Exactly solvable pieces for the mixed-spin (2, 1/2) Heisenberg model on a bond-depleted triangular lattice, J = (1, 1, 1)

Spins 2 (A sites) and 1/2 (B sites) sit on an infinite triangular lattice with 1/9 of its bonds removed. Its 2D cell has three sites (A1, A2, B), and A1(1,0) is A1 shifted by (1,0) cells. Each cell's eight bonds form three symmetry classes:
class 1, J₁ = 1: A1–A1(1,0), A2–A2(1,0) (making chains)
class 2, J₂ = 1: A1–B, A1–B(1,0), A2–B, A2–B(−1,0) (making one-dimensional strands)
class 3, J₃ = 1: A1–A2(0,1), A1–A2(1,1) (making chains)
H = Σ J Sᵢ·Sⱼ counts each bond once, with ħ = 1. Bound the ground-state energy per site, e.

Decimal bounds are rounded outwards (lower ones down, upper ones up). Gaps and percentages come from the printed numbers.

Let cₖ be the mean of ⟨S·S⟩ over class k. The classes have 2/3, 4/3 and 2/3 bonds per site, so e = (2/3)c₁ + (4/3)c₂ + (2/3)c₃. An operator inequality on a small piece, averaged over its symmetry copies, constrains c₁, c₂ and c₃ in any state. Minimizing e under such constraints gives a lower bound. A piece's sites are numbered as listed, and a sum of spins shares its letter with its quantum number.

Single bonds allow −6 ≤ c₁, c₃ ≤ 4 for spins 2 and 2 and −3/2 ≤ c₂ ≤ 1 for spins 1/2 and 2, so e ≥ −10, with the optimum c = (−6, −3/2, −6).

Stars.
(a) On the four-arm star {B, A1, A2, A1(−1,0), A2(1,0)}, K = S₂+S₃+S₄+S₅ and T = S₁+K give S₁·K = (1/2)T(T+1) − (1/2)K(K+1) − 3/8, with minimum −9/2 at (K, T) = (8, 15/2) (next −4 at (7, 13/2), then −7/2 at (6, 11/2)). Its four bonds of class 2 give 4c₂ ≥ −9/2, which the last optimum's −6 violates.
(b) On the six-arm star {A1, B, B(1,0), A1(1,0), A1(−1,0), A2(0,1), A2(1,1)}, K = S₂+…+S₇ and T = S₁+K give S₁·K = (1/2)T(T+1) − (1/2)K(K+1) − 3, with minimum −20 at (K, T) = (9, 7) (next −18 at (8, 6), then −16 at (7, 5)). Its bonds 1–4, 1–5 (class 1), 1–2, 1–3 (class 2) and 1–6, 1–7 (class 3) give 2c₁ + 2c₂ + 2c₃ ≥ −20, which the last optimum's −27 violates.
By (a) and (b), e = (1/6)(4c₂) + (1/3)(2c₁ + 2c₂ + 2c₃) ≥ −3/4 − 20/3 = −89/12, now at c = (−4, −9/8, −39/8).

Simplices.
(c) On the triangle {A1, A1(−1,0), A2(0,1)}, T = S₁+S₂+S₃ gives S₁·S₂ + S₁·S₃ + S₂·S₃ = (1/2)T(T+1) − 9, with minimum −9 at T = 0 (next −8 at 1, then −6 at 2). Its bonds 1–2 (class 1) and 1–3, 2–3 (class 3) give c₁ + 2c₃ ≥ −9, which the last optimum's −55/4 violates.
(d) On the triangle {B, A1, A1(−1,0)}, T = S₁+S₂+S₃ gives S₁·S₂ + S₁·S₃ + S₂·S₃ = (1/2)T(T+1) − 51/8, with minimum −6 at T = 1/2 (next −9/2 at 3/2, then −2 at 5/2). Its bonds 2–3 (class 1) and 1–2, 1–3 (class 2) give c₁ + 2c₂ ≥ −6, which the last optimum's −25/4 violates.
By (a), (c) and (d), e = (1/6)(4c₂) + (1/3)(c₁ + 2c₃) + (1/3)(c₁ + 2c₂) ≥ −3/4 − 3 − 2 = −23/4, now at c = (−15/4, −9/8, −21/8).

Complete multipartite pieces.
(e) On the braced square {A1, A1(−1,0), B, A2(0,1)}, K = S₃+S₄ and T = S₁+S₂+K give S₁·S₂ + S₁·K + S₂·K = (1/2)T(T+1) − (1/2)K(K+1) − 6, with minimum −10 at (K, T) = (5/2, 1/2) (next −17/2 at (5/2, 3/2), then −15/2 at (3/2, 1/2)). Its bonds 1–2 (class 1), 1–3, 2–3 (class 2) and 1–4, 2–4 (class 3) give c₁ + 2c₂ + 2c₃ ≥ −10, which the last optimum's −45/4 violates.
By (d) and (e), e = (1/3)(c₁ + 2c₂) + (1/3)(c₁ + 2c₂ + 2c₃) ≥ −2 − 10/3 = −16/3, now at c = (−5, −1/2, −2).

Pieces with weighted inner bonds.
(f) On the bow tie {A1, A1(1,0), A2(1,1), A1(−1,0), A2(0,1)}, K = S₂+S₃, L = S₄+S₅, M = K+L and T = S₁+M give 3S₁·M + 2S₄·S₅ + 2S₂·S₃ = (3/2)T(T+1) − (3/2)M(M+1) + L(L+1) + K(K+1) − 33, with minimum −42 at (K, L, M, T) = (2, 2, 4, 2), (2, 3, 5, 3) and (3, 3, 6, 4) (next −40), up to swapping like groups of sites. Its bonds 1–2, 1–4 (class 1) and 1–3, 1–5, 2–3, 4–5 (class 3), counted with their weights, give 6c₁ + 10c₃ ≥ −42, which the last optimum's −50 violates.
(g) On the bow tie {B, A1, A1(−1,0), A2, A2(1,0)}, K = S₂+S₃, L = S₄+S₅, M = K+L and T = S₁+M give 4S₁·M + S₄·S₅ + S₂·S₃ = 2T(T+1) − 2M(M+1) + (1/2)L(L+1) + (1/2)K(K+1) − 27/2, with minimum −16 at (K, L, M, T) = (1, 1, 2, 3/2), (1, 2, 3, 5/2) and (2, 2, 4, 7/2) (next −15), up to swapping like groups of sites. Its bonds 2–3, 4–5 (class 1) and 1–2, 1–3, 1–4, 1–5 (class 2), counted with their weights, give 2c₁ + 16c₂ ≥ −16, which the last optimum's −18 violates.
(h) On the three-triangle windmill {A1, B, A1(−1,0), B(1,0), A1(1,0), A2(0,1), A2(1,1)}, K = S₂+S₃, L = S₄+S₅, M = S₆+S₇, N = K+L+M and T = S₁+N give 5S₁·N + 5S₆·S₇ + 4S₄·S₅ + 4S₂·S₃ = (5/2)T(T+1) − (5/2)N(N+1) + (5/2)M(M+1) + 2L(L+1) + 2K(K+1) − 72, with minimum −87 at (K, L, M, N, T) = (3/2, 3/2, 1, 4, 2), (3/2, 3/2, 2, 5, 3), (3/2, 5/2, 1, 5, 3), (3/2, 5/2, 2, 6, 4) and others (next −82). Its bonds 1–3, 1–5, 6–7 (class 1), 1–2, 1–4, 2–3, 4–5 (class 2) and 1–6, 1–7 (class 3), counted with their weights, give 15c₁ + 18c₂ + 10c₃ ≥ −87, which the last optimum's −104 violates.
By (f), (g) and (h), e = (7/135)(6c₁ + 10c₃) + (1/15)(2c₁ + 16c₂) + (2/135)(15c₁ + 18c₂ + 10c₃) ≥ −98/45 − 16/15 − 58/45 = −68/15, now at c = (−4, −1/2, −9/5).

Trial states give upper bounds.
Point the spins in a plane, with A1 at 0°, A2 at 130°, B at 245°, and turn them by 225° and 115° per cell along the two axes. Then c₁ = 4cos 135°, c₂ = (1/2)cos 110° + (1/2)cos 115° and c₃ = 2cos 110° + 2cos 115°, so e ≤ −3.4148.
Put the whole cell up, reversing with each step along the first axis. Then 2 of 2, 2 of 4 and 1 of 2 bonds are antiparallel, so c = (−4, 0, 0) and e ≤ −8/3 < −2.6666.
On each antiparallel bond, with i up and j down, now apply exp(−2iθ SˣᵢSʸⱼ), and write s = sin θ, u = cos θ. These gates commute, and a partner of spin S shortens a site's mean spin by u^(2S). Summing 2S over a site's partners gives m = 13 (A1, A2) and 8 (B). With g = uᵐ⁻¹, a gated bond's ⟨S·S⟩ is multiplied by gᵢgⱼ + s(gᵢ + gⱼ), and any other's by u^(2S) for each partner that its ends don't share:
  c₁ = −4u²⁴ − 8su¹²
  c₂ = (1/2)u¹³ − (1/2)u¹⁹ − (1/2)su⁷ − (1/2)su¹²
  c₃ = 2u¹⁰ − 2u²⁴ − 4su¹²
At s = 0.1, c ≈ (−4.29872, −0.08143, −0.24738) and e ≤ −3.1393.
Or isolate the 5-site piece {A1, B, A2(1,1), A1(1,0), A2(0,1)}, repeated by (2,0) and (1,−1), and leave the other spin unpolarized. Rotation-averaged ground states make all other bonds vanish. On {A1, B, A2(1,1), A1(1,0), A2(0,1)}, K = S₄+S₅, L = S₃+K, M = S₂+L and T = S₁+M give S₁·M + S₃·K = (1/2)T(T+1) − (1/2)M(M+1) + (1/2)L(L+1) − (1/2)K(K+1) − 6, with minimum −17 at (K, L, M, T) = (4, 2, 5/2, 1/2). So e ≤ (−17)/6 = −17/6 < −2.8333.

Each row keeps the pieces above it, except in the last column. Gaps run from the exact fractions above to the −3.4148 of the coplanar state, relative to its magnitude.
pieces added | inequalities kept for these pieces (the strongest for each left side) | e ≥ | gap | e ≥ from these and single bonds
single bonds | 6 | −10.0000 | 193% | −10.0000
stars | 16 | −7.4167 | 117% | −7.4167
simplices | 2 | −5.7500 | 68% | −6.0000
complete multipartite pieces | 4 | −5.3334 | 56% | −6.1667
pieces with weighted inner bonds | 181 | −4.5334 | 33% | −4.5334
The last column also rests on:
  4c₂ ≥ −5, from equal weights on the square {B, B(1,0), A1, A2(1,0)} (opposite corners first)
  for simplices, e = (2/3)c₂ + (1/3)(c₁ + 2c₃) + (1/3)(c₁ + 2c₂) ≥ −1 − 3 − 2 = −6
  for complete multipartite pieces, e = (1/3)c₁ + (1/6)(4c₂) + (1/3)(c₁ + 2c₂ + 2c₃) ≥ −2 − 5/6 − 10/3 = −37/6
Of the inequalities kept in all rows together, 194 aren't printed above, as no bound in the table needs them.

So −4.5334 ≤ e ≤ −3.4148. The coplanar state, with c ≈ (−2.8284, −0.3823, −1.5293), leaves slack 9.7366 in (f), 4.2264 in (g) and 22.3996 in (h). Multiplied by 7/135, 1/15 and 2/135, that is 45%, 25% and 30% of the gap of 1.1186. With e ≤ −3.4148, single bonds and the lettered inequalities force c₁ ≤ 2.006; −1.125 ≤ c₂ ≤ 0.739; −4.878 ≤ c₃ ≤ 0.878.

Varying J₃ alone also uses:
  c₁ + 4c₃ ≥ −16, from weights 2 (1–2, 1–3) and 1 (2–3) on the triangle {A1, A2(0,1), A2(1,1)}
  4c₁ + 9c₃ ≥ −35, from weights 5 (3–4) and 2 (1–3, 1–4, 2–3, 2–4) on the braced square {A1(−1,0), A2(1,1), A1, A2(0,1)}
  2c₁ + 24c₂ ≥ −21, from weights 6 (1–2, 1–3, 1–4, 1–5) and 1 (2–3, 4–5) on the bow tie {B, A1, A1(−1,0), A2, A2(1,0)}
  10c₁ + 18c₂ ≥ −52, from weights 5 (1–2, 1–3, 1–4, 1–5) and 4 (2–3, 4–5) on the bow tie {A1, B, A1(−1,0), B(1,0), A1(1,0)}
  2c₁ + 32c₂ ≥ −28, from weights 8 (1–2, 1–3, 1–4, 1–5) and 1 (2–3, 4–5) on the bow tie {B, A1, A1(−1,0), A2, A2(1,0)}
The bound is then a broken line:
J₃ | optimal c | e ≥
0 to 10/17 | (−136/31, −14/31, −81/62) | −328/93 − (27/31)J₃
10/17 to 5/4 | (−4, −1/2, −9/5) | −10/3 − (6/5)J₃
5/4 to 25/18 | (−3, −5/8, −12/5) | −17/6 − (8/5)J₃
25/18 to 15/8 | (−2, −17/24, −3) | −41/18 − 2J₃
15/8 to 63/32 | (0, −7/8, −35/9) | −7/6 − (70/27)J₃
63/32 to 2 | (4/7, −51/56, −29/7) | −5/6 − (58/21)J₃